Weighted cluster bounds for the Falicov–Kimball model on the chain at n = 7/8

Spin-½ electrons move on an infinite one-dimensional lattice. The bonds are j–(j+1). Each site has two bonds.

  H = −Σ_bonds t↑ T↑_ij + Σ_sites U d_i,

with T↑_ij = c†_i↑ c_j↑ + h.c., n_i = n_i↑ + n_i↓ and d_i = n_i↑ n_i↓. Here t↑ = 1 and U = 1. There are n = 7/8 electrons per site, with any magnetization, and e is the ground-state energy per site. How well do clusters of 2 to 8 sites bound e from below?

Bounds are rounded outwards (lower ones down, upper ones up), and levels are rounded down unless marked “about”; a tiny safety margin can shift even round values. Unless stated otherwise, gaps and percentages come from the printed numbers.

Single bonds. Sharing each site's terms equally among its bonds writes H as a sum of two-site operators h.
  1 per cell: h = −T↑_12 + 0.5(d_1 + d_2). With N = 0 to 4 electrons the lowest levels are 0, −1, 0.25 − 0.25√17 ≥ −0.7808, −0.5 and 1.
A bond holds N = 7/4 on average, and the cheapest mixture has N = 1 and 2, with weights 1/4 and 3/4, so e ≥ 1/4 × (−1) + 3/4 × (−0.7808) = −0.8356.

Upper bounds come from trial states. Uncorrelated sites, filled at random so as to minimize just the on-site terms, have energy 0. A Hartree–Fock state in a quadrupled cell (local spins up to 0.36, a net spin of 0.06 per site, densities that differ by up to 0.61 on equivalent sites) gives e ≤ −0.4913. A matrix-product state of bond dimension 16 gives e ≤ −0.4771. Large domains of trial states with densities 1/2 and 1 give e ≤ −0.4977. A gap is the distance from a lower bound to −0.4977, relative to the energy 0.4977 gained over the uncorrelated sites.

Anderson's clusters. Averaging a ground state over the lattice's symmetries keeps its energy and gives equivalent terms equal means. So if a cluster operator h has the same total coefficient, for each type of term, as one cell of H − μ Σ n_i, then e − 0.875μ = ⟨h⟩, which is at least the lowest level λ of h over all sectors of particle number and Sᶻ. Each bound has its own best μ, and a cluster's means refer to a mixture of the lowest states of h with the right density. The table gives the lower bound on e when each total is shared equally, and when the shares are optimized.
row | sites | bonds | largest sector | equal weights | optimized | gap | seconds
(a) | 0 1 2 | 2 | 9 | −0.6151 | −0.5626 | 13% | 0.1
(b) | 0 1 2 3 | 3 | 36 | −0.5965 | −0.5558 | 12% | 0.2
(c) | 0 1 2 3 4 | 4 | 100 | −0.5666 | −0.5267 | 5.8% | 0.3
(d) | 0 1 2 3 4 5 | 5 | 400 | −0.5561 | −0.5206 | 4.6% | 1
(e) | 0 1 2 3 4 5 6 | 6 | 1225 | −0.5460 | −0.5137 | 3.2% | 3
(f) | 0 1 2 3 4 5 6 7 | 7 | 4900 | −0.5401 | −0.5104 | 2.6% | 21
Optimized, (c) with 5 sites beats every equal-weight row.

Number the sites as listed, from 1. Row (a) has bonds 12 23. Its optimized weights, at μ = 0.5, round to
  h = −(T↑_12 + T↑_23)/2 + d_2 − 0.5 n_2.
With 0, 1, 2, … electrons the lowest levels are about 0.00, −1.000, −1.000, −1.000, −1.000, −1.000, 0.00. The proved minimum gives e ≥ −1.0001 + 0.5 × 0.875 = −0.5626.

Row (c) has bonds 12 23 34 45. Its optimized weights, at μ = 0.441, round to
  h = −0.296(T↑_12 + T↑_45)/2 − 0.704(T↑_23 + T↑_34)/2 + 0.607(d_2 + d_4)/2 + 0.393 d_3 − 0.274(n_2 + n_4)/2 − 0.167 n_3.
The levels are about 0.00, −0.67, −0.898, −0.913, −0.913, −0.913, −0.912, −0.912, −0.84, −0.59, 0.12. The proved minimum gives e ≥ −0.9130 + 0.441 × 0.875 ≥ −0.5272. A separate certificate, not shown, has less rounded coefficients, and its own minimum over all particle numbers gives −0.5267.

Row (d) has bonds 12 23 34 45 56. Its optimized weights, at μ = 0.43, round to
  h = −0.16(T↑_12 + T↑_56)/2 − 0.5(T↑_23 + T↑_45)/2 − 0.34 T↑_34 + 0.3(d_2 + d_5)/2 + 0.7(d_3 + d_4)/2 − 0.13(n_2 + n_5)/2 − 0.3(n_3 + n_4)/2.
The levels are about 0.00, −0.61, −0.85, −0.896, −0.896, −0.897, −0.897, −0.897, −0.875, −0.84, −0.78, −0.51, 0.14. The proved minimum gives e ≥ −0.8973 + 0.43 × 0.875 ≥ −0.5211. A separate certificate with less rounded coefficients gives −0.5206.

Row (e) has bonds 12 23 34 45 56 67. In its certificate, at μ = 0.423, h is the sum over rows of the coefficient times the average of the operators.
operators | equal share | mean at equal shares (uncertified) | optimized coefficient, rounded
T↑_ij, total −1:
  T↑_12, T↑_67 | 1/3 | 0.78 | −0.105
  T↑_23, T↑_56 | 1/3 | 0.55 | −0.347
  T↑_34, T↑_45 | 1/3 | 0.62 | −0.548
d_i, total 1:
  d_1, d_7 | 2/7 | 0.06 | 0
  d_2, d_6 | 2/7 | 0.10 | 0.187
  d_3, d_5 | 2/7 | 0.08 | 0.487
  d_4 | 1/7 | 0.23 | 0.326
n_i, total −0.423:
  n_1, n_7 | 2/7 | 0.85 | 0
  n_2, n_6 | 2/7 | 0.78 | −0.082
  n_3, n_5 | 2/7 | 0.86 | −0.205
  n_4 | 1/7 | 1.14 | −0.136
The levels are about 0.00, −0.54, −0.79, −0.874, −0.884, −0.884, −0.884, −0.884, −0.884, −0.884, −0.842, −0.81, −0.71, −0.43, 0.15. The proved minimum gives e ≥ −0.8838 + 0.423 × 0.875 ≥ −0.5137. Equal weights let ⟨n_4⟩ exceed ⟨n_2⟩ by 0.36, and the optimum brings both to about 0.88.

Reweighting (e) gains 0.0323, or 67% of its gap at equal weights. By the unrounded bounds of separate runs, reweighting only T↑_ij gives 35% of that gain, only d_i gives 1% and only n_i gives under 1%. Reweighting all but T↑_ij gives 39%, all but d_i gives 38% and all but n_i gives 38%.

The gap 0.0160 of (e) splits among the terms of H by the difference of their uncertified means:
term | coefficient per site | mean in the bound | in the best trial state | part of the gap
T↑_ij | −1 | 0.61814 | 0.60328 | 0.0149
d_i | 1 | 0.10449 | 0.10556 | 0.0011

Result: −0.5104 ≤ e ≤ −0.4977, a gap of 2.6%. The lower bound comes from row (f), by a separate certificate that is not shown. The best single-domain mean-field energy found, −0.4913, is too high by 0.0064 to 0.0191.